A moment hierarchy for spins 3/2 on a fullerene cage of 12 pentagons and 3 hexagons

All 26 sites have spin s = 3/2. H = Σ J Sᵢ·Sⱼ over 39 bonds:
J = 1 on the path 1–2–…–26, 1–5, 1–9, 2–11, 3–13, 4–15, 6–16, 7–18, 8–20, 10–21, 12–23, 14–24, 17–25, 19–26, 22–26
It has 4.5×10¹⁵ states and 12 site symmetries. Enclose its ground-state energy E₀.

Bounds are rounded outwards (lower ones down, upper ones up). Gaps and percentages come from the printed bounds.

Luttinger–Tisza. As a matrix, J + diag(μ) ⪰ 0 for μ = 2.54 on {1,5,7,8,11,12,14,15,17,21,22,25}, 2.16 on {2,4,13,18,20,26}, 2.04 on {3,19} and 2.31 on {6,9,10,16,23,24}. Then H + ½Σ μSᵢ² is a sum of squares, and E₀ ≥ −½Σ μ s(s+1) = −½(12×2.54×3.75 + 6×2.16×3.75 + 2×2.04×3.75 + 6×2.31×3.75) ≥ −115.088. With s² instead, unentangled states have ⟨H⟩ ≥ −69.053.

Or split H into solvable pieces and their symmetry images, and add up the minima. S(A) sums the spins on the sites A:
  0.5 S₁·S(2,5,9) ≥ −0.5×(3/2)×(9/2 + 1) = −4.125 [12 images]
  0.5 S₂·S(1,3,11) ≥ −0.5×(3/2)×(9/2 + 1) = −4.125 [6 images]
  0.5 S₃·S(2,4,13) ≥ −0.5×(3/2)×(9/2 + 1) = −4.125; likewise S₁₉·S(18,20,26)
  0.5 S₆·S(5,7,16) ≥ −0.5×(3/2)×(9/2 + 1) = −4.125 [6 images]
Pairs in several pieces get their full J: 2×0.5 = 1 on 1–2, 1–5, 1–9, 2–3, 6–16 (and pairs equivalent by symmetry). So E₀ ≥ −12×4.125 − 6×4.125 − 2×4.125 − 6×4.125 = −107.25. Luttinger–Tisza's optimum would make 0.5 S₁·S(2,5,9) ≈ −4.75, below its minimum.

Matrix-product states of spin 0 keeping 10, 30, 100 and 300 multiplets (110 s) certify E₀ ≤ −78.172, −81.690, −83.557 and −84.153. From below, minimize ⟨H⟩ over moments that obey ⟨O†O⟩ ≥ 0 for O in a growing span of operators, and two commutator conditions that any ground state meets. Quadratics are Sᵢ·Sⱼ, Sᵢ×Sⱼ and the symmetric traceless tensors SᵢᵃSⱼᵇ (also with i = j). Gaps are relative to the best trial energy, −84.153:
  the identity and the 26 spins, which is Luttinger–Tisza with the best μ (37 moments, <0.1 s): E₀ ≥ −114.811, gap 36%
  + quadratics on the 39 bonds (363 moments, 0.2 s): E₀ ≥ −89.571, gap 6.4%
  + quadratics on 117 pairs within distance 2 (1761 moments, 5 s): E₀ ≥ −89.060, gap 5.8%
  + ⟨[H, Sᵢ·Sⱼ×Sₖ]⟩ = 0 on connected sites (1761 moments, 5 s): E₀ ≥ −89.044, gap 5.8%
  + ⟨[O†, [H, O]]⟩ ≥ 0 on bonds (1761 moments, 5 s): E₀ ≥ −89.043, gap 5.8%
So −3.4248 ≤ E₀/26 ≤ −3.2366. Entanglement gains at least −69.053 + 84.153 = 15.1, and the enclosure's width, 4.89, is 32% of that.

The quadratics gain 25.751 in reaching −89.060. That bound falls to −91.289 (9% of the gain lost) without Sᵢ·Sⱼ, falls to −108.364 (75% of the gain lost) without Sᵢ×Sⱼ and barely changes without the tensors.

Uncertified mean ⟨Sᵢ·Sⱼ⟩ in the last relaxation (trial state in brackets), for 87 of the 325 pairs:
  distance 1: −2.16 (−2.05) on 12 pairs like 1–2, −2.42 (−2.41) on 6 pairs like 1–5, −2.49 (−2.32) on 12 pairs like 1–9, −2.18 (−1.99) on 6 pairs like 2–3, −1.91 (−1.79) on 3 pairs like 6–16
  distance 2: 0.61 (0.47) on 12 pairs like 1–3, 0.80 (0.84) on 12 pairs like 1–4
  distance 3: −1.66 (−1.65) on 6 pairs like 1–7
  distance 4: 0.48 (0.40) on 6 pairs like 1–14
  distance 5: −0.54 (−0.53) on 12 pairs like 1–24
The pieces' gap of 27% arises as the trial state's unrounded correlations give 0.5 S₁·S(2,5,9) ≈ −3.39 against −4.125, 0.5 S₂·S(1,3,11) ≈ −3.0 against −4.125, 0.5 S₃·S(2,4,13) ≈ −3.0 against −4.125 and 0.5 S₆·S(5,7,16) ≈ −3.21 against −4.125.

With ⟨H⟩ at most the trial energy, quadratics and commutators certify that in any ground state ⟨Sᵢ·Sⱼ⟩, averaged over the 3 pairs like 6–16, is in [−3.21, 1.06], which leaves its sign open. Likewise S(S+1) ≤ 52.9, so the total spin is at most 6.